A one-dimensional cluster A₃B₂ with contact forces

The real line holds three bosons A of mass 1 and two bosons B of mass 1. H = Σpᵢ²/2mᵢ + Σgᵢⱼδ(xᵢ − xⱼ) over ten pairs (ħ = 1), where g(AA) = −4, g(AB) = −3 and g(BB) = −2. Is A₃B₂ stable, and where is the bottom E of its spectrum?

Decimal bounds, including those on the margin of stability, are rounded outwards (lower ones down, upper ones up). Percentages come from the printed bounds.

A pair of reduced mass μ has the cusp exp(−κ|x|), with κ = −μg: κ(AA) = 4 × 1/2 = 2, κ(AB) = 3 × 1/2 = 3/2 and κ(BB) = 2 × 1/2 = 1. So A₂ is bound at −½ × 2 × 4 = −4, AB is bound at −½ × 3/2 × 3 = −9/4 and B₂ is bound at −½ × 1 × 2 = −1.

Hall–Post: the internal kinetic energy is the sum of the pairs' relative ones with weights (mᵢ + mⱼ)/5, and each weight divides that pair's energy. That gives E ≥ −3 × 4/(2/5) − 6 × (9/4)/(2/5) − 1/(2/5) = −265/4 = −66.2500.

Barta: E is at least the least Hψ/ψ of any positive ψ. The product ψ of the ten cusps cancels every δ, and decays in each gap at the rate a = Σκ of the pairs spanning it. With vᵢ = −∂ᵢ ln ψ/mᵢ, the six orderings up to reflection have
ordering | a | v | Hψ/ψ = −Σ½mv² | probability, rounded to sum to 1
AAABB | 7, 10, 9, 11/2 | −7, −3, 1, 7/2, 11/2 | −49/2 − 9/2 − 1/2 − 49/8 − 121/8 = −203/4 | 0.2121
AABAB | 7, 10, 19/2, 11/2 | −7, −3, 1/2, 4, 11/2 | −49/2 − 9/2 − 1/8 − 8 − 121/8 = −209/4 | 0.2009
AABBA | 7, 10, 19/2, 7 | −7, −3, 1/2, 5/2, 7 | −49/2 − 9/2 − 1/8 − 25/8 − 49/2 = −227/4 | 0.1578
ABAAB | 7, 19/2, 19/2, 11/2 | −7, −5/2, 0, 4, 11/2 | −49/2 − 25/8 − 8 − 121/8 = −203/4 | 0.2115
ABABA | 7, 19/2, 19/2, 7 | −7, −5/2, 0, 5/2, 7 | −49/2 − 25/8 − 25/8 − 49/2 = −221/4 | 0.0831
BAAAB | 11/2, 19/2, 19/2, 11/2 | −11/2, −4, 0, 4, 11/2 | −121/8 − 8 − 8 − 121/8 = −185/4 | 0.1346
The least value, in AABBA, proves E ≥ −227/4 = −56.7500. The probabilities go as 1/Πa, halved for ABABA and BAAAB with no separate mirror image, and averaging with their unrounded values gives E ≤ −848147/16384 ≤ −51.7667.

The v need not be a gradient. Squaring ∂ᵢ + mᵢvᵢ proves E ≥ −max Σ½mv² whenever the separation speeds of two neighbours, before and after their exchange, add up to at least −2g: 8 for AA, 6 for AB and 4 for BB. The optimum rounds to this, with v reversed and negated in mirror images.
ordering | v | Σ½mv²
AAABB | −7.05, −3.05, 0.95, 3.57, 5.57 | 51.83865
AABAB | −6.93, −2.93, 0.38, 3.76, 5.74 | 51.9197
AABBA | −6.8, −2.8, 0.53, 2.53, 6.55 | 51.83215
ABAAB | −6.82, −2.81, −0.12, 3.88, 5.86 | 51.90845
ABABA | −6.69, −2.67, 0, 2.67, 6.69 | 51.885
BAAAB | −5.99, −4, 0, 4, 5.99 | 51.8801
In AAABB, for instance, AA has 2 × 4 = 8, AB has 2.62 + 3.38 = 6 with AABAB and BB has 2 × 2 = 4. Hence E ≥ −51.9197.

For an upper bound, let the rate in a gap depend freely on the two groups that it separates: a = 6.9 for A–A₂B₂, 5.7 for B–A₃B, 9.9 for A₂–AB₂, 9.6 for AB–A₂B and 9.1 for B₂–A₃.
ordering | probability | v | Σ½mv² | contacts Σga
AAABB | 0.2126 | −6.9, −3, 0.8, 3.4, 5.7 | 50.65 | −27.6 − 39.6 − 27.3 − 11.4 = −105.9
AABAB | 0.2015 | −6.9, −3, 0.3, 3.9, 5.7 | 52.20 | −27.6 − 29.7 − 28.8 − 17.1 = −103.2
AABBA | 0.1665 | −6.9, −3, 0.3, 2.7, 6.9 | 55.80 | −27.6 − 29.7 − 19.2 − 20.7 = −97.2
ABAAB | 0.2078 | −6.9, −2.7, 0, 3.9, 5.7 | 51.30 | −20.7 − 28.8 − 38.4 − 17.1 = −105
ABABA | 0.0858 | −6.9, −2.7, 0, 2.7, 6.9 | 54.90 | −20.7 − 28.8 − 28.8 − 20.7 = −99
BAAAB | 0.1258 | −5.7, −3.9, 0, 3.9, 5.7 | 47.70 | −17.1 − 38.4 − 38.4 − 17.1 = −111
The unrounded entries give E ≤ −51.8213, and sums of 3, 8 and 24 such functions, with identical particles told apart and then symmetrized, give −51.8330, −51.8426 and −51.8441 (2.3 s).

Against E ≤ −51.8441, relative gaps are 28% for Hall–Post, 9.5% for Barta and 0.064% for the unrounded v, whose bound is −51.8773 (20 ms). Uncertified, the optimum's multipliers (and the trial state) give probability 0.209 (0.210) to AAABB, 0.206 (0.208) to ABAAB and 0.201 (0.201) to AABAB, the trial state's three likeliest orderings, while ⟨δ⟩ is 3.51 (3.50) for AA, 3.12 (3.12) for AB and 2.76 (2.78) for BB.

The same bound on the fragments gives thresholds of at least −30.8838 for B + A₃B, at least −22.8335 for A + A₂B₂, −17 for B₂ + A₃, at least −13.4623 for AB + A₂B and at least −11.2074 for A₂ + AB₂. So A₃B₂ is stable, by at least 20.9603, or about 40% of |E|.